The least kinetic energy at given moments

(a) A state of a particle on the line has ⟨t⟩ = 33/46, ⟨t²⟩ = 4/7, ⟨t³⟩ = 153/322 and ⟨t⁴⟩ = 197/483, where t = tanh x. Bound the least possible value T of ‖∇ψ‖² for such a state, with ‖ψ‖ = 1.
(b) As in (a), with ⟨t⟩ = 15/32, ⟨t²⟩ = 49/176, ⟨t³⟩ = 63/352 and ⟨t⁴⟩ = 141/1144.

Bounds are rounded outwards (lower ones down, upper ones up). Gaps and percentages come from the rounded numbers as printed.

(a) Every real W(x) gives T ≥ ⟨W′ − W²⟩. For W = ΣaᵢWᵢ that is a·b − a·Ma, with bᵢ = ⟨Wᵢ′⟩ and Mᵢⱼ = ⟨WᵢWⱼ⟩, and it is largest at Ma = b/2.

Take W₁ = 1:
  b₁ = 0
  M₁₁ = 1
That gains nothing.

Add W₂ = t:
  b₂ = ⟨−t² + 1⟩ = −4/7 + 1 = 3/7
  M₁₂ = ⟨t⟩ = 33/46
  M₂₂ = ⟨t²⟩ = 4/7
The best field is W = 3174t/841 − 2277/841, so T ≥ ((3174/841)·(3/7))/2 = 4761/5887 > 0.8087.

Add W₃ = t²:
  b₃ = ⟨−2t³ + 2t⟩ = −153/161 + 33/23 = 78/161
  M₁₃ = ⟨t²⟩ = 4/7
  M₂₃ = ⟨t³⟩ = 153/322
  M₃₃ = ⟨t⁴⟩ = 197/483
The best field is W = −693t²/1142 + 2553t/571 − 3267/1142, so T ≥ ((2553/571)·(3/7) − (693/1142)·(78/161))/2 = 74565/91931 > 0.8110.

The given moments are those of ψ = (1 + 3t + 2t²)φ with φ = sech x, as follows from (n + 2)⟨tⁿ⁺¹⟩ = n⟨tⁿ⁻¹⟩ under φ². In those averages
  norm = ⟨4t⁴ + 12t³ + 13t² + 6t + 1⟩ = 4/5 + 13/3 + 1 = 92/15
  kinetic = ⟨36t⁶ + 72t⁵ − 72t³ − 27t² + 18t + 9⟩ = 36/7 − 9 + 9 = 36/7
so T ≤ (36/7)/(92/15) = 135/161 < 0.8386.

So 0.8110 ≤ T ≤ 0.8386, a gap of 3.3% of the upper bound. The successive lower bounds 0.8087 and 0.8110 reach 96.4% and 96.7% of it.

(b) Take W₁ = 1:
  b₁ = 0
  M₁₁ = 1
That gains nothing.

Add W₂ = t:
  b₂ = ⟨−t² + 1⟩ = −49/176 + 1 = 127/176
  M₁₂ = ⟨t⟩ = 15/32
  M₂₂ = ⟨t²⟩ = 49/176
The best field is W = 4064t/661 − 1905/661, so T ≥ ((4064/661)·(127/176))/2 = 16129/7271 > 2.218.

Add W₃ = t²:
  b₃ = ⟨−2t³ + 2t⟩ = −63/176 + 15/16 = 51/88
  M₁₃ = ⟨t²⟩ = 49/176
  M₂₃ = ⟨t³⟩ = 63/352
  M₃₃ = ⟨t⁴⟩ = 141/1144
The best field is W = −8580t²/5927 + 43528t/5927 − 18015/5927, so T ≥ ((43528/5927)·(127/176) − (8580/5927)·(51/88))/2 > 2.230.

The given moments are those of ψ = (1 + 3t + 2t²)φ with φ = sech³x, as follows from (n + 6)⟨tⁿ⁺¹⟩ = n⟨tⁿ⁻¹⟩ under φ². In those averages
  norm = ⟨4t⁴ + 12t³ + 13t² + 6t + 1⟩ = 4/21 + 13/7 + 1 = 64/21
  kinetic = ⟨100t⁶ + 240t⁵ + 124t⁴ − 84t³ − 71t² + 6t + 9⟩ = 500/231 + 124/21 − 71/7 + 9 = 1600/231
so T ≤ (1600/231)/(64/21) = 25/11 < 2.273.

So 2.230 ≤ T ≤ 2.273, a gap of 1.9% of the upper bound. The successive lower bounds 2.218 and 2.230 reach 97.6% and 98.1% of it.